Binary alloy on the hcp lattice, with V₁, V₁′, V₃, W₁ and W₂

The infinite hcp lattice consists of the integer points (x, y, z) with x − y ≡ 0 mod 3 for even z and x − y ≡ 1 mod 3 for odd z, with metric R² = x² + xy + y² + 2z². Each site has an occupation n = 0 or 1, and H = Σ V nᵢnⱼ + Σ W nᵢnⱼnₖ, counting each pair once, with couplings labelled by symmetry class. A solute atom has n = 1, and a host atom n = 0. W₁ acts on every image of the equilateral triangle (0,0,0), (1,1,0), (−1,2,0) (1 per site). W₂ acts on every image of the equilateral triangle (0,0,0), (1,1,0), (1,0,1) (6 per site).

class | R² | example | pairs per site
1 | 3 | (0,0,0) to (1,1,0), Δz = 0 | 3
1′ | 3 | (0,0,0) to (1,0,1), Δz = ±1 | 3
3 | 8 | (0,0,0) to (0,0,2) | 1

Bound the least energy per site E₀ at each concentration θ from 0 to 1, for (V₁, V₁′, V₃, W₁, W₂) = (20, 9, −4, −5, −1), (3, −3, 1, 1, 1), (12, 10, 3, 4, −4) and (8, 6, 5, −1, 3).

With spatial averages θ = ⟨n⟩, P = ⟨nᵢnⱼ⟩ and T = ⟨nᵢnⱼnₖ⟩, the energy per site is E = 3V₁P₁ + 3V₁′P₁′ + V₃P₃ + W₁T₁ + 6W₂T₂. An inequality that holds in every state of a small cluster can be averaged over all the cluster's symmetry images. That makes it a linear constraint on these moments in any configuration, periodic or not. Below, a, b, c, … are the values on a cluster's sites, in order, and brackets give the classes of their pairs. Coexisting domains of two structures attain the chord between their points (θ, E). Kanamori's method proves a chord to be E₀ by writing E minus the chord as a sum of nonnegative terms.

For (20, 9, −4, −5, −1), E = 60P₁ + 27P₁′ − 4P₃ − 5T₁ − 6T₂. A search of periodic cells suggests these structures, with moments (θ, P₁, P₁′, P₃, T₁, T₂):
I: the pure host; (0, 0, 0, 0, 0, 0); E = 0
II: solute atoms only at (0,0,0), (0,2,1), with periods (0,0,2), (2,2,0), (−2,4,0) (8-site cell, D0₁₉ order); (1/4, 0, 0, 1/4, 0, 0); E = −1
III: solute atoms only where x + y ≡ 0 mod 3 (6-site cell, space group Cmcm); (1/3, 0, 1/9, 1/3, 0, 0); E = 5/3
IV: solute atoms only where x + y ≡ 0 mod 2 (4-site cell, B19 order); (1/2, 1/6, 1/6, 1/2, 0, 0); E = 25/2
V: host atoms only where x ≡ 0 mod 3 (6-site cell, space group Cmcm); (2/3, 1/3, 4/9, 2/3, 0, 2/9); E = 28
VI: host atoms only at (0,0,0), (0,2,1), with periods (0,0,2), (2,2,0), (−2,4,0) (8-site cell, D0₁₉ order); (3/4, 1/2, 1/2, 3/4, 1/4, 1/4); E = 151/4
VII: the pure solute; (1, 1, 1, 1, 1, 1); E = 72

On the pair a (0,0,0), b (0,0,2) [in class 3], L₁ = ⟨b(1−a)⟩ = θ − P₃ ≥ 0.
On the equilateral triangle a (0,0,0), b (1,1,0), c (−1,2,0) [all pairs in class 1; abc in T₁], ⟨ab(1−c) + ac(1−b) + bc(1−a)⟩ = 3P₁ − 3T₁, so L₂ = P₁ − T₁ ≥ 0.
On (0,0,0), (1,1,0), (1,0,1) [ab in class 1; abc in T₂], L₃ = ⟨ab(1−c)⟩ = P₁ − T₂ ≥ 0.
Chord I–II is exact, as E + 4θ = 4L₁ + 5L₂ + 6L₃ + 49P₁ + 27P₁′ ≥ 0.
On the regular tetrahedron a (2,−1,0), b (0,0,0), c (1,1,0), d (1,0,1) [ab, ac, bc in class 1; ad, bd, cd in 1′; abd, acd, bcd in T₂], L₄ = ⟨abc(1−d) + (1−a)(1−b)(1−c)(1−d)⟩ = 1 − 4θ + 3P₁ + 3P₁′ − 3T₂ ≥ 0.
Chord II–III is exact, as E − (32θ − 9) = 4L₁ + 5L₂ + 9L₄ + 28P₁ + 21T₂ ≥ 0.
On the sites of L₂, L₅ = ⟨(1−a)(1−b)(1−c)⟩ = 1 − 3θ + 3P₁ − T₁ ≥ 0.
Chord III–IV is exact, as E − (65θ − 20) = 4L₁ + 9L₄ + 11L₅ + 6T₁ + 21T₂ ≥ 0.
On the regular tetrahedron a (2,−1,0), b (0,0,0), c (1,1,0), d (1,0,1) [ab, ac, bc in 1; ad, bd, cd in 1′], the integer N = a+b+c+d has ⟨N⟩ = 4θ and ⟨N²⟩ = 4θ + 6P₁ + 6P₁′, so (N−2)(N−3) ≥ 0 gives L₆ = 3 − 8θ + 3P₁ + 3P₁′ ≥ 0.
Chord IV–V is exact, as E − (93θ − 34) = 4L₁ + 2L₄ + 11L₅ + 7L₆ + 6T₁ ≥ 0.
On (0,0,0), (1,1,0) [in class 1], L₇ = ⟨(1−a)(1−b)⟩ = 1 − 2θ + P₁ ≥ 0.
On (0,0,0), (1,1,0), (1,0,1) [ab in 1; ac, bc in 1′; abc in T₂], L₈ = ⟨(1−a)(1−b)(1−c)⟩ = 1 − 3θ + P₁ + 2P₁′ − T₂ ≥ 0.
Chord V–VI is exact, as E − (117θ − 50) = 4L₁ + 5L₅ + 5L₆ + 24L₇ + 6L₈ ≥ 0.
On (0,0,0), (1,0,1) [in class 1′], L₉ = ⟨(1−a)(1−b)⟩ = 1 − 2θ + P₁′ ≥ 0.
Chord VI–VII is exact, as E − (137θ − 65) = 4L₁ + 5L₅ + 39L₇ + 6L₈ + 15L₉ ≥ 0.

The formation energies E − 72θ are −19 (II), −67/3 (III), −47/2 (IV), −20 (V) and −65/4 (VI). A linear program at fixed θ also bounds E₀, starting from the range that the one-site moment leaves each term alone (Fréchet's inequalities). The table gives its bound at the θ of II, III, IV, V and VI as larger clusters are admitted, and the worst gap there, relative to the 193/27 by which III beats a random arrangement with the same θ, which has E = 238/27.

θ | 1/4 | 1/3 | 1/2 | 2/3 | 3/4 | gap
each term alone (Fréchet) | −15/4 | −5 | −15/2 | 19 | 129/4 | 280%
plus L on ≤ 3 sites | −1 | −4/3 | 25/2 | 79/3 | 151/4 | 42%
plus L on ≤ 4 sites | −1 | 5/3 | 25/2 | 28 | 151/4 | 0

For (3, −3, 1, 1, 1), E = 9P₁ − 9P₁′ + P₃ + T₁ + 6T₂. The candidates are:
I: θ = 0, E = 0
VIII: solute atoms only where x + z ≡ 0 mod 3 (6-site cell, space group C2/c); (1/3, 0, 1/9, 0, 0, 0); E = −1
IX: solute atoms only where 2x + 2y + z ≡ 0, 1 mod 4 (4-site cell, space group C2/m); (1/2, 1/6, 1/4, 0, 0, 1/12); E = −1/4
X: host atoms only where x + y − z ≡ 0 mod 3 (6-site cell, space group C2/c); (2/3, 1/3, 4/9, 1/3, 0, 2/9); E = 2/3
XI: host atoms only where 2x − z ≡ 0 mod 5 (10-site cell, space group C2/c); (4/5, 3/5, 3/5, 3/5, 2/5, 2/5); E = 17/5
VII: θ = 1, E = 8

On the regular tetrahedron a (2,−1,0), b (0,0,0), c (1,1,0), d (1,0,1) [ad, bd, cd in class 1′; abd, acd, bcd in T₂], L₁₀ = ⟨abcd + d(1−a)(1−b)(1−c)⟩ = θ − 3P₁′ + 3T₂ ≥ 0.
Chord I–VIII is exact, as E + 3θ = 3L₃ + 3L₁₀ + 6P₁ + P₃ + T₁ ≥ 0.
On the triangular bipyramid a (1,0,−1), b (2,−1,0), c (0,0,0), d (1,1,0), e (1,0,1) [bc, bd, cd in 1; ab, ac, ad, be, ce, de in 1′; ae in 3], N = b+c+d−a−e has ⟨N⟩ = θ and ⟨N²⟩ = 5θ + 6P₁ − 12P₁′ + 2P₃, so N(N−1) ≥ 0 gives L₁₁ = 2θ + 3P₁ − 6P₁′ + P₃ ≥ 0.
Chord VIII–IX is exact, as E − ((9/2)θ − 5/2) = (5/2)L₅ + 2L₁₀ + (1/2)L₁₁ + (1/2)P₃ + (7/2)T₁ ≥ 0.
On the sites of L₁, L₁₂ = ⟨(1−a)(1−b)⟩ = 1 − 2θ + P₃ ≥ 0.
Chord IX–X is exact, as E − ((11/2)θ − 3) = (5/2)L₅ + 2L₁₀ + (1/2)L₁₁ + (1/2)L₁₂ + (7/2)T₁ ≥ 0.
On the sites of L₂, ⟨a(1−b)(1−c) + b(1−a)(1−c) + c(1−a)(1−b)⟩ = 3θ − 6P₁ + 3T₁, so L₁₃ = θ − 2P₁ + T₁ ≥ 0.
On (0,0,0), (1,1,0), (1,0,1) [ac, bc in class 1′; abc in T₂], L₁₄ = ⟨c(1−a)(1−b)⟩ = θ − 2P₁′ + T₂ ≥ 0.
On the sites of L₁₁, N = a+b+c+d+e has ⟨N⟩ = 5θ and ⟨N²⟩ = 5θ + 6P₁ + 12P₁′ + 2P₃, so (N−3)(N−4) ≥ 0 gives L₁₅ = 6 − 15θ + 3P₁ + 6P₁′ + P₃ ≥ 0.
Chord X–XI is exact, as E − ((41/2)θ − 13) = (19/2)L₇ + (1/2)L₁₂ + L₁₃ + 6L₁₄ + (1/2)L₁₅ ≥ 0.
Chord XI–VII is exact, as E − (23θ − 15) = 11L₇ + 3L₉ + L₁₂ + L₁₃ + 6L₁₄ ≥ 0.
The formation energies E − 8θ are −11/3 (VIII), −17/4 (IX), −14/3 (X) and −3 (XI).

For (12, 10, 3, 4, −4), E = 36P₁ + 30P₁′ + 3P₃ + 4T₁ − 24T₂. The candidates are:
I: θ = 0, E = 0
XII: solute atoms only where 2x − z ≡ 0 mod 5 (10-site cell, space group C2/c); (1/5, 0, 0, 0, 0, 0); E = 0
II: θ = 1/4, E = 3/4
VIII: θ = 1/3, E = 10/3
XIII: solute atoms only where 2x − z ≡ 0, 1 mod 5 (10-site cell, space group C2/c); (2/5, 1/15, 2/15, 0, 0, 0); E = 32/5
IX: θ = 1/2, E = 23/2
XIV: host atoms only where 2x − z ≡ 0, 1 mod 5 (10-site cell, space group C2/c); (3/5, 4/15, 1/3, 1/5, 0, 2/15); E = 17
X: θ = 2/3, E = 21
VII: θ = 1, E = 49

Chord I–XII is exact, as E = 24L₃ + 12P₁ + 30P₁′ + 3P₃ + 4T₁ ≥ 0.
On the sites of L₁₁, N = a+b+c+d+e has ⟨N⟩ = 5θ and ⟨N²⟩ = 5θ + 6P₁ + 12P₁′ + 2P₃, so (N−1)(N−2) ≥ 0 gives L₁₆ = 1 − 5θ + 3P₁ + 6P₁′ + P₃ ≥ 0.
Chord XII–II is exact, as E − (15θ − 3) = 24L₃ + 3L₁₆ + 3P₁ + 12P₁′ + 4T₁ ≥ 0.
Chord II–VIII is exact, as E − (31θ − 7) = 12L₃ + 4L₄ + 3L₁₆ + 3P₁ + 4T₁ ≥ 0.
Chord VIII–XIII is exact, as E − (46θ − 12) = 10L₄ + 2L₅ + 3P₃ + 6T₁ + 6T₂ ≥ 0.
On the tetrahedron a (1,0,−1), b (0,0,0), c (1,1,0), d (1,0,1) [bc in 1; ab, ac, bd, cd in 1′; ad in 3; abc, bcd in T₂], L₁₇ = ⟨abd + acd(1−b) + (1−a)(1−b)(1−c)(1−d)⟩ = 1 − 4θ + P₁ + 4P₁′ + P₃ − 2T₂ ≥ 0.
Chord XIII–IX is exact, as E − (51θ − 14) = 6L₄ + 5L₅ + 3L₁₇ + 9T₁ ≥ 0.
On the tetrahedron a (1,0,−1), b (0,0,0), c (1,1,0), d (1,0,1) [bc in 1; ad in 3; abc, bcd in T₂], L₁₈ = ⟨abcd + (1−a)(1−c)(1−d) + c(1−a)(1−b)(1−d)⟩ = 1 − 2θ − P₁ + P₃ + 2T₂ ≥ 0.
Chord IX–XIV is exact, as E − (55θ − 16) = 10L₄ + 3L₅ + 3L₁₈ + 7T₁ ≥ 0.
Chord XIV–X is exact, as E − (60θ − 19) = 8L₄ + 3L₅ + 2L₁₂ + L₁₅ + 7T₁ ≥ 0.
Chord X–VII is exact, as E − (84θ − 35) = 6L₄ + 20L₇ + 6L₈ + 3L₁₂ + 4L₁₃ ≥ 0.
The formation energies E − 49θ are −49/5 (XII), −23/2 (II), −13 (VIII), −66/5 (XIII), −13 (IX), −62/5 (XIV) and −35/3 (X).

For (8, 6, 5, −1, 3), E = 24P₁ + 18P₁′ + 5P₃ − T₁ + 18T₂. The candidates are:
I: θ = 0, E = 0
XII: θ = 1/5, E = 0
VIII: θ = 1/3, E = 2
XIII: θ = 2/5, E = 4
IV: θ = 1/2, E = 19/2
XIV: θ = 3/5, E = 79/5
VI: θ = 3/4, E = 29
XI: θ = 4/5, E = 35
VII: θ = 1, E = 64

Chord I–XII is exact, as E = L₂ + 23P₁ + 18P₁′ + 5P₃ + 18T₂ ≥ 0.
Chord XII–VIII is exact, as E − (15θ − 3) = L₂ + 3L₁₆ + 14P₁ + 2P₃ + 18T₂ ≥ 0.
Chord VIII–XIII is exact, as E − (30θ − 8) = 5L₅ + 3L₁₆ + 2P₃ + 4T₁ + 18T₂ ≥ 0.
On the sites of L₁₁, N = a+b+c+d+e has ⟨N⟩ = 5θ and ⟨N²⟩ = 5θ + 6P₁ + 12P₁′ + 2P₃, so (N−2)(N−3) ≥ 0 gives L₁₉ = 3 − 10θ + 3P₁ + 6P₁′ + P₃ ≥ 0.
Chord XIII–IV is exact, as E − (55θ − 18) = 3L₅ + 4L₁₀ + 5L₁₉ + 2T₁ + 6T₂ ≥ 0.
Chord IV–XIV is exact, as E − (63θ − 22) = L₅ + 2L₆ + 6L₁₀ + 5L₁₉ ≥ 0.
Chord XIV–VI is exact, as E − (88θ − 37) = L₅ + 2L₆ + 6L₁₀ + 5L₁₅ ≥ 0.
Chord VI–XI is exact, as E − (120θ − 61) = L₅ + 6L₇ + 24L₉ + 18L₁₄ + 5L₁₅ ≥ 0.
Chord XI–VII is exact, as E − (145θ − 81) = L₅ + 21L₇ + 54L₉ + 5L₁₂ + 18L₁₄ ≥ 0.
The formation energies E − 64θ are −64/5 (XII), −58/3 (VIII), −108/5 (XIII), −45/2 (IV), −113/5 (XIV), −19 (VI) and −81/5 (XI). At θ = 3/5 the linear program's bound, with Fréchet's inequalities always kept, drops from 79/5 to 233/15 without L₅ and 15 without L₁₀. No other single L matters there.

The searches whose results were kept took 1 s.